Testing the pair occupations of five fermion modes

Let pᵢ = ⟨nᵢ⟩ and pᵢⱼ = ⟨nᵢnⱼ⟩, in percent. Does any state, with any mixture of particle numbers, have these values?
  (a) p₁ = 32, p₂ = 40, p₃ = 42, p₄ = 54, p₅ = 56, p₁₂ = 4, p₁₃ = 2, p₁₄ = 12, p₁₅ = 10, p₂₃ = 18, p₂₄ = 16, p₂₅ = 20, p₃₄ = 18, p₃₅ = 24, p₄₅ = 22
  (b) p₁ = 55, p₂ = 70, p₃ = 55, p₄ = 35, p₅ = 55, p₁₂ = 40, p₁₃ = 35, p₁₄ = 10, p₁₅ = 25, p₂₃ = 40, p₂₄ = 25, p₂₅ = 50, p₃₄ = 0, p₃₅ = 35, p₄₅ = 10
  (c) p₁ = 68, p₂ = 82, p₃ = 54, p₄ = 42, p₅ = 54, p₁₂ = 68, p₁₃ = 54, p₁₄ = 28, p₁₅ = 36, p₂₃ = 54, p₂₄ = 42, p₂₅ = 36, p₃₄ = 28, p₃₅ = 36, p₄₅ = 14
  (d) p₁ = 68, p₂ = 24, p₃ = 38, p₄ = 68, p₅ = 32, p₁₂ = 24, p₁₃ = 28, p₁₄ = 36, p₁₅ = 10, p₂₃ = 14, p₂₄ = 10, p₂₅ = 10, p₃₄ = 24, p₃₅ = 0, p₄₅ = 32

(a) A two-body density matrix must obey the N-representability conditions D, G and Q. Their diagonal parts say that a pair's four outcomes have nonnegative probabilities, pᵢⱼ, pᵢ − pᵢⱼ, pⱼ − pᵢⱼ and 100 − pᵢ − pⱼ + pᵢⱼ:
modes | both | first only | second only | neither
1 2 | 4 | 28 | 36 | 32
1 3 | 2 | 30 | 40 | 28
1 4 | 12 | 20 | 42 | 26
1 5 | 10 | 22 | 46 | 22
2 3 | 18 | 22 | 24 | 36
2 4 | 16 | 24 | 38 | 22
2 5 | 20 | 20 | 36 | 24
3 4 | 18 | 24 | 36 | 22
3 5 | 24 | 18 | 32 | 26
4 5 | 22 | 32 | 34 | 12
For three modes, the unknown ⟨nᵢnⱼnₖ⟩ cancels between opposite outcomes. All three agree with probability 100 − pᵢ − pⱼ − pₖ + pᵢⱼ + pᵢₖ + pⱼₖ (the T1 condition), and i alone differs with pᵢ − pᵢⱼ − pᵢₖ + pⱼₖ (T2):
modes | agree | each alone differs
1 2 3 | 10 | 44, 20, 26
1 2 4 | 6 | 32, 32, 30
1 2 5 | 6 | 38, 26, 30
1 3 4 | 4 | 36, 34, 26
1 3 5 | 6 | 44, 26, 24
1 4 5 | 2 | 32, 30, 36
2 3 4 | 16 | 24, 22, 38
2 3 5 | 24 | 26, 20, 30
2 4 5 | 8 | 26, 36, 30
3 4 5 | 12 | 22, 38, 28

All pass. But X = 2n₁ + n₂ + n₃ + n₄ + n₅ − 2 is a whole number, so X(X − 1)/2 ≥ 0. As n² = n, its mean in percent would be
  300 − 3p₁ − 2p₂ − 2p₃ − 2p₄ − 2p₅ + 2p₁₂ + 2p₁₃ + 2p₁₄ + 2p₁₅ + p₂₃ + p₂₄ + p₂₅ + p₃₄ + p₃₅ + p₄₅ = 300 − 96 − 80 − 84 − 108 − 112 + 8 + 4 + 24 + 20 + 18 + 16 + 20 + 18 + 24 + 22 = −6,
so no state has these values.

(b) For pairs:
modes | both | first only | second only | neither
1 2 | 40 | 15 | 30 | 15
1 3 | 35 | 20 | 20 | 25
1 4 | 10 | 45 | 25 | 20
1 5 | 25 | 30 | 30 | 15
2 3 | 40 | 30 | 15 | 15
2 4 | 25 | 45 | 10 | 20
2 5 | 50 | 20 | 5 | 25
3 4 | 0 | 55 | 35 | 10
3 5 | 35 | 20 | 20 | 25
4 5 | 10 | 25 | 45 | 20
For triples:
modes | agree | each alone differs
1 2 3 | 35 | 20, 25, 20
1 2 4 | 15 | 30, 15, 40
1 2 5 | 35 | 40, 5, 20
1 3 4 | 0 | 10, 30, 60
1 3 5 | 30 | 30, 10, 30
1 4 5 | 0 | 30, 40, 30
2 3 4 | 5 | 5, 40, 50
2 3 5 | 45 | 15, 30, 10
2 4 5 | 25 | 5, 50, 20
3 4 5 | 0 | 30, 60, 10

All pass. But X = n₁ − n₂ + n₃ + 2n₄ + n₅ − 1 is a whole number, so X(X − 1)/2 ≥ 0. Its mean in percent would be
  100 − p₁ + 2p₂ − p₃ − p₄ − p₅ − p₁₂ + p₁₃ + 2p₁₄ + p₁₅ − p₂₃ − 2p₂₄ − p₂₅ + 2p₃₄ + p₃₅ + 2p₄₅ = 100 − 55 + 140 − 55 − 35 − 55 − 40 + 35 + 20 + 25 − 40 − 50 − 50 + 35 + 20 = −5,
so no state has these values.

(c) For pairs:
modes | both | first only | second only | neither
1 2 | 68 | 0 | 14 | 18
1 3 | 54 | 14 | 0 | 32
1 4 | 28 | 40 | 14 | 18
1 5 | 36 | 32 | 18 | 14
2 3 | 54 | 28 | 0 | 18
2 4 | 42 | 40 | 0 | 18
2 5 | 36 | 46 | 18 | 0
3 4 | 28 | 26 | 14 | 32
3 5 | 36 | 18 | 18 | 28
4 5 | 14 | 28 | 40 | 18
For triples:
modes | agree | each alone differs
1 2 3 | 72 | 0, 14, 14
1 2 4 | 46 | 14, 0, 40
1 2 5 | 36 | 0, 14, 50
1 3 4 | 46 | 14, 0, 40
1 3 5 | 50 | 14, 0, 36
1 4 5 | 14 | 18, 36, 32
2 3 4 | 46 | 14, 14, 26
2 3 5 | 36 | 28, 0, 36
2 4 5 | 14 | 18, 22, 46
3 4 5 | 28 | 4, 36, 32

All pass, and a mixture of occupations has these values: 18% 00001, 14% 01010, 14% 11000, 4% 11100, 22% 11101, 14% 11110, 14% 11111.

(d) For pairs:
modes | both | first only | second only | neither
1 2 | 24 | 44 | 0 | 32
1 3 | 28 | 40 | 10 | 22
1 4 | 36 | 32 | 32 | 0
1 5 | 10 | 58 | 22 | 10
2 3 | 14 | 10 | 24 | 52
2 4 | 10 | 14 | 58 | 18
2 5 | 10 | 14 | 22 | 54
3 4 | 24 | 14 | 44 | 18
3 5 | 0 | 38 | 32 | 30
4 5 | 32 | 36 | 0 | 32
For triples:
modes | agree | each alone differs
1 2 3 | 36 | 30, 14, 20
1 2 4 | 10 | 18, 26, 46
1 2 5 | 20 | 44, 0, 36
1 3 4 | 14 | 28, 22, 36
1 3 5 | 0 | 30, 20, 50
1 4 5 | 10 | 54, 10, 26
2 3 4 | 18 | 24, 10, 48
2 3 5 | 30 | 0, 34, 36
2 4 5 | 28 | 36, 36, 0
3 4 5 | 18 | 46, 12, 24

All pass, and a mixture of occupations has these values: 22% 00011, 10% 00110, 18% 10000, 12% 10010, 14% 10110, 10% 11011, 14% 11100.